Closed-form bounds for a 14-site piece of the square lattice in the Hubbard model

The sites, with one orbital each, lie on a square grid:

 1   2   3   4
 5   6       7   8   9
    10  11  12  13  14

The 17 nearest-neighbour bonds are 1–2–3–4, 5–6, 7–8–9, 10–11–12–13–14, 1–5, 2–6, 4–7, 6–10, 7–12, 8–13 and 9–14. The Hamiltonian is H = −t Σ hᵢⱼ + U Σ nᵢ↑nᵢ↓, where hᵢⱼ = Σσ (c†ᵢσ cⱼσ + h.c.) hops along a bond. Here t = 1 and U = 2.4, so energies are in units of t.

We bracket E₀, the lowest energy of this finite lattice model with 14 electrons, from the bond graph and its spectrum. Working figures are rounded, while bounds come from interval arithmetic.

Bounds are rounded outwards (lower ones down, upper ones up), and working figures to the nearest. Gaps and percentages come from the printed bounds, and a percentage after “at least” is rounded down.

The graph is bipartite, with the seven sites 1, 3, 6, 7, 9, 11 and 13 on one sublattice and seven on the other, so by Lieb's theorem the ground state has spin 0. Its adjacency matrix A has two zero eigenvalues, and the others are ±x, where y = x² solves y⁶ − 17y⁵ + 104y⁴ − 282y³ + 344y² − 164y + 25 = 0. So x = 2.5786, 2.2798, 1.4885, 1.4572, 0.7186 and 0.5457. Dropping the repulsion gives E₀ ≥ −2Σx ≥ −18.137.

At half filling the repulsion equals 1.2Σ(nᵢ − 1)². Give each site all of its repulsion and half of each hop. Its d neighbours act as one orbital with hopping √d/2, so that star's lowest energy is 0.6 − √(0.36 + d). With eight of degree 2 and six of degree 3, E₀ ≥ −8×0.9363 − 6×1.2331 = −14.8890.

Langer and Mattis's bound splits H − 8.4 by spin, into two copies of Tσ + 0.6Σsᵢ(nᵢσ − ½), where Tσ is one spin's hopping and sᵢ = 2nᵢ,−σ − 1 = ±1 is conserved. With s the diagonal matrix of those signs, each is at least −½tr√(A² + 0.36 − 0.6(As + sA)). Changing sign on one sublattice reverses only the last term, so by concavity it can be dropped:
E₀ ≥ 8.4 − tr√(A² + 0.36) ≈ 8.4 − 2(2.6475 + 2.3574 + 1.6049 + 1.5759 + 0.9362 + 0.8110) − 2×0.6 = −12.6658, and the certified bound is E₀ ≥ −12.666.

Counting closed walks avoids the eigenvalues. From tr A² = 34, Jensen's inequality gives E₀ ≥ 8.4 − 14√(17/7 + 0.36) ≥ −14.979. The graph has 17 bonds, 26 two-bond paths, 40 three-bond paths, six three-armed stars, three 4-cycles, eight tailed 4-cycles and one 6-cycle, so tr A⁴ = 2×17 + 4×26 + 8×3 = 162 and tr A⁶ = 2×17 + 12×26 + 6×40 + 12×6 + 48×3 + 12×8 + 12×1 = 910. The Gauss rule with these moments of y = x² has nodes at the roots of 139y² − 904y + 587, 0.7316 and 5.7720, with weights 9.2866 and 4.7134. It can only overestimate √(y + 0.36), whose fourth derivative is negative, so E₀ ≥ −12.975, which recovers 87% of the 2.313 that Jensen lost.

For upper bounds, let the two spins fill the negative levels of −A with opposite staggered potentials ±Δ. At Δ = 0.6, with ω = √(x² + Δ²), each eigenvalue ±x contributes −x²/ω to the hopping energy and Δ/ω to the total staggered moment.

x | eigenvalues | ω | x²/ω | Δ/ω
2.5786 | 2 | 2.6475 | 2.5115 | 0.2266
2.2798 | 2 | 2.3574 | 2.2048 | 0.2545
1.4885 | 2 | 1.6049 | 1.3805 | 0.3739
1.4572 | 2 | 1.5759 | 1.3474 | 0.3807
0.7186 | 2 | 0.9362 | 0.5516 | 0.6409
0.5457 | 2 | 0.8110 | 0.3672 | 0.7398
0.0000 | 2 | 0.6000 | 0.0000 | 1.0000

The hopping energy is −16.7260, and the moment per site is m = 0.51663. Each site's double occupancy is (1 − mᵢ²)/4, and uneven moments only lower the total, so this spin-density wave's repulsion is at most 8.4(1 − m²) ≈ 6.1580, and E₀ ≤ −10.568. A self-consistent unrestricted determinant reaches −10.591, with |n↑ − n↓| = 0.62 (1, 5), 0.60 (9, 14), 0.56 (8, 13), 0.51 (4, 11), 0.50 (2, 6), 0.48 (3, 10) and 0.43 (7, 12) on the sites in brackets.

A product of singlets puts the two-electron ground state on 1–5, 2–6, 3–4, 7–12, 8–13, 9–14 and 10–11 (1.2 − √5.44 = −1.1324 each). The other 10 bonds average to zero, so E₀ ≤ −7.926.

With the unrestricted determinant, −12.666 ≤ E₀ ≤ −10.591, a gap of 20% of that state's binding energy from separate sites. A matrix-product state of bond dimension 200 reaches −11.517, so at least 44% of that gap is on the upper side. The ground state is also a trial state at any other U′, with energy E₀ + (U′ − 2.4)D, where D = Σ⟨nᵢ↑nᵢ↓⟩. Langer and Mattis's bound is −16.721 at U′ = 0.5 and −8.791 at U′ = 5.5, so (−8.791 + 11.517)/3.1 ≤ D ≤ (−11.517 + 16.721)/1.9. The mean double occupancy D/14 therefore lies between 0.062 and 0.196.